Cluster expansion of a lattice gas on the Cairo pentagonal lattice: how to share the energy among clusters

The infinite Cairo pentagonal lattice has sites (0,0), (4,4) of type A and (1,−3), (−3,−1), (3,1), (−1,3) of type B, repeated with periods (8,0) and (0,8), with metric R² = x² + y². Each site has an occupation n = 0 or 1, and H = Σ V nᵢnⱼ + Σ W nᵢnⱼnₖ + Σ Y nᵢnⱼnₖnₗ − Σ μ nᵢ, counting each pair once, with couplings labelled by symmetry class. W acts on every image of the right triangle (0,0), (3,1), (−1,3) (4/3 per site). Y acts on every image of the 4-site cluster (0,0), (3,1), (−1,3), (1,5) (4/3 per site).

class | R² | example | pairs per site
1 | 8 | (5,−1) to (3,1), B–B | 1/3
2 | 10 | (0,0) to (3,1), A–B | 4/3
4 | 26 | (0,0) to (1,5), A–B | 4/3

Bound the ground-state energy per site, E₀, for (V₁, V₂, V₄, W, Y, μ) = (20, 9, −17, 9, 7, 9), (5, 1, −1, 1, 1, 7) and (5, 4, −1, 1, −1, 12).

With spatial averages θ = ⟨n⟩, P = ⟨nᵢnⱼ⟩, T = ⟨nᵢnⱼnₖ⟩ and U = ⟨nᵢnⱼnₖnₗ⟩, the energy per site is E = (1/3)V₁P₁ + (4/3)V₂P₂ + (4/3)V₄P₄ + (4/3)WT + (4/3)YU − (1/3)μθ_A − (2/3)μθ_B. If a cluster's energy ε averages to E over its symmetry images, then E₀ ≥ min ε. Equal shares divide each coefficient by the number of such terms in the cluster. Optimized shares, from a linear program, move weight between terms that are congruent under the lattice's symmetries. Consistent marginals also allow differences of congruent products that are not in H, which average to zero too. Every bound is checked exactly on all states. The clusters need not be nested, and a site's letter also stands for its value.

sites | cluster | terms in θ_A, θ_B, P₁, P₂, P₄, T, U | states up to symmetry
5 | a (0,0), b (3,1), c (−1,3), d (4,4), e (1,5) | 2, 3, 1, 4, 2, 2, 2 | 20
8 | a (4,−4), b (1,−3), c (5,−1), d (0,0), e (8,0), f (3,1), g (7,3), k (4,4) | 4, 4, 1, 8, 4, 4, 4 | 84
10 | a (−1,−5), b (4,−4), c (1,−3), d (5,−1), e (0,0), f (8,0), g (3,1), k (7,3), l (4,4), m (9,5) | 4, 6, 3, 8, 8, 4, 4 | 312
12 | a (7,−5), b (4,−4), c (1,−3), d (9,−3), e (5,−1), f (0,0), g (8,0), k (3,1), l (−1,3), m (7,3), o (4,4), p (1,5) | 4, 8, 3, 12, 8, 8, 8 | 1104

The 5-site cluster can be checked by hand. The table below lists its states up to symmetry, with their sums of the terms in θ_A, θ_B, P₁, P₂, P₄, T, U, and their energies.
For (20, 9, −17, 9, 7, 9), equal shares for (θ_A, θ_B, P₁, P₂, P₄, T, U) are (−3/2, −2, 20/3, 3, −34/3, 6, 14/3), which gives ε₁ ≥ −17. Adding (19/18)(ac + de) − (19/18)(ab + bd), which averages to 0, gives ε₁′ ≥ −134/9.
For (5, 1, −1, 1, 1, 7), equal shares are (−7/6, −14/9, 5/3, 1/3, −2/3, 2/3, 2/3), which gives ε₂ ≥ −83/18. Adding −(1/18)(ac + de) + (1/18)(ab + bd), which averages to 0, gives ε₂′ ≥ −41/9.
For (5, 4, −1, 1, −1, 12), equal shares are (−2, −8/3, 5/3, 4/3, −2/3, 2/3, −2/3), which gives ε₃ ≥ −20/3. Adding −(1/9)(ac + de) + (1/9)(ab + bd), which averages to 0, gives ε₃′ ≥ −59/9.

abcde | sums of its terms | 6ε₁ | 18ε₁′ | 18ε₂ | 18ε₂′ | 3ε₃ | 9ε₃′
00000 | 0, 0, 0, 0, 0, 0, 0 | 0 | 0 | 0 | 0 | 0 | 0
00001 | 0, 1, 0, 0, 0, 0, 0 | −12 | −36 | −28 | −28 | −8 | −24
00010 | 1, 0, 0, 0, 0, 0, 0 | −9 | −27 | −21 | −21 | −6 | −18
00011 | 1, 1, 0, 1, 0, 0, 0 | −3 | 10 | −43 | −44 | −10 | −31
00101 | 0, 2, 1, 0, 0, 0, 0 | 16 | 48 | −26 | −26 | −11 | −33
00110 | 1, 1, 0, 0, 1, 0, 0 | −89 | −267 | −61 | −61 | −16 | −48
00111 | 1, 2, 1, 1, 1, 0, 0 | −43 | −110 | −53 | −54 | −15 | −46
01000 | 0, 1, 0, 0, 0, 0, 0 | −12 | −36 | −28 | −28 | −8 | −24
01001 | 0, 2, 0, 0, 0, 0, 0 | −24 | −72 | −56 | −56 | −16 | −48
01010 | 1, 1, 0, 1, 0, 0, 0 | −3 | −28 | −43 | −42 | −10 | −29
01011 | 1, 2, 0, 2, 0, 1, 0 | 39 | 117 | −53 | −53 | −12 | −36
01101 | 0, 3, 1, 0, 0, 0, 0 | 4 | 12 | −54 | −54 | −19 | −57
01110 | 1, 2, 0, 1, 1, 0, 0 | −83 | −268 | −83 | −82 | −20 | −59
01111 | 1, 3, 1, 2, 1, 1, 1 | 27 | 81 | −51 | −51 | −19 | −57
10010 | 2, 0, 0, 0, 0, 0, 0 | −18 | −54 | −42 | −42 | −12 | −36
10011 | 2, 1, 0, 1, 1, 0, 0 | −80 | −221 | −76 | −77 | −18 | −55
10111 | 2, 2, 1, 2, 2, 0, 0 | −102 | −268 | −80 | −82 | −19 | −59
11010 | 2, 1, 0, 2, 0, 0, 0 | 6 | −20 | −58 | −56 | −12 | −34
11011 | 2, 2, 0, 3, 1, 1, 0 | −20 | −79 | −80 | −79 | −16 | −47
11111 | 2, 3, 1, 4, 2, 2, 2 | 50 | 150 | −48 | −48 | −19 | −57

For (20, 9, −17, 9, 7, 9), take vacancies only at (1,−3), (5,−1), (−5,1), (−1,3), (4,4), with periods (8,8), (8,−8) (12-site cell). Its moments (θ_A, θ_B, P₁, P₂, P₄, T, U) are (3/4, 1/2, 0, 1/4, 1/2, 0, 0), so E₀ ≤ −163/12. The table gives a lowest state of each cluster under equal shares, and its lower bounds. Gaps, in brackets, are relative to the ordering energy (a uniformly random configuration’s energy minus this one’s), −41/12 + 163/12 = 61/6. An entry “same” repeats the bound to its left.

sites | lowest state | equal | optimized | marginals
5 | 10111 | −17 (34%) | −134/9 (13%) | same
8 | 10111101 | −16 (24%) | −134/9 (13%) | −163/12
10 | 1101111011 | −193/9 (77%) | −163/12 | same
12 | 010111001011 | −511/36 (6.0%) | −163/12 | same

So E₀ = −163/12. On 5 sites equal shares pick 10111, which, averaged over the cluster's symmetries, gives ⟨ab⟩ = 0 but ⟨ac⟩ = 1, although these are congruent. On 8 sites optimized shares still allow 01110011 (2/3) and 10111101 (1/3), which give ⟨ace⟩ = 1/3 but ⟨abd⟩ = 0.

For (5, 1, −1, 1, 1, 7), take vacancies only where 4x + 3y ≡ 0, 3, 9, 17, 19, 20, 21, 23, 31, 37 mod 40 (30-site cell). Its moments are (4/5, 3/5, 1/5, 2/5, 3/5, 1/10, 0), so E₀ ≤ −67/15. Gaps, in brackets, are relative to the ordering energy, −17/6 + 67/15 = 49/30.

sites | lowest state | equal | optimized | marginals
5 | 01110 | −83/18 (8.8%) | −41/9 (5.4%) | same
8 | 01110011 | −5 (33%) | −41/9 (5.4%) | −9/2 (2.0%)
10 | 1101111011 | −50/9 (67%) | −9/2 (2.0%) | same
12 | 011111001111 | −169/36 (14%) | −9/2 (2.0%) | same

So −9/2 ≤ E₀ ≤ −67/15. On 8 sites optimized shares still allow 01110011 (2/3) and 10111101 (1/3), which give ⟨ae⟩ = 2/3 but ⟨ad⟩ = 1/3.

For (5, 4, −1, 1, −1, 12), take vacancies only where x − y ≡ 0, 6, 10 mod 16 (12-site cell). Its moments are (1/2, 3/4, 1/2, 1/4, 1/2, 0, 0), so E₀ ≤ −13/2. Gaps, in brackets, are relative to the ordering energy, −9/2 + 13/2 = 2.

sites | lowest state | equal | optimized | marginals
5 | 01110 | −20/3 (8.3%) | −59/9 (2.8%) | same
8 | 01110011 | −22/3 (42%) | −59/9 (2.8%) | −13/2
10 | 1100111011 | −23/3 (58%) | −13/2 | same
12 | 101111001111 | −61/9 (14%) | −13/2 | same

So E₀ = −13/2.

The linear programs for the two largest clusters took 0.1 s on 10 sites and 0.4 s on 12 sites.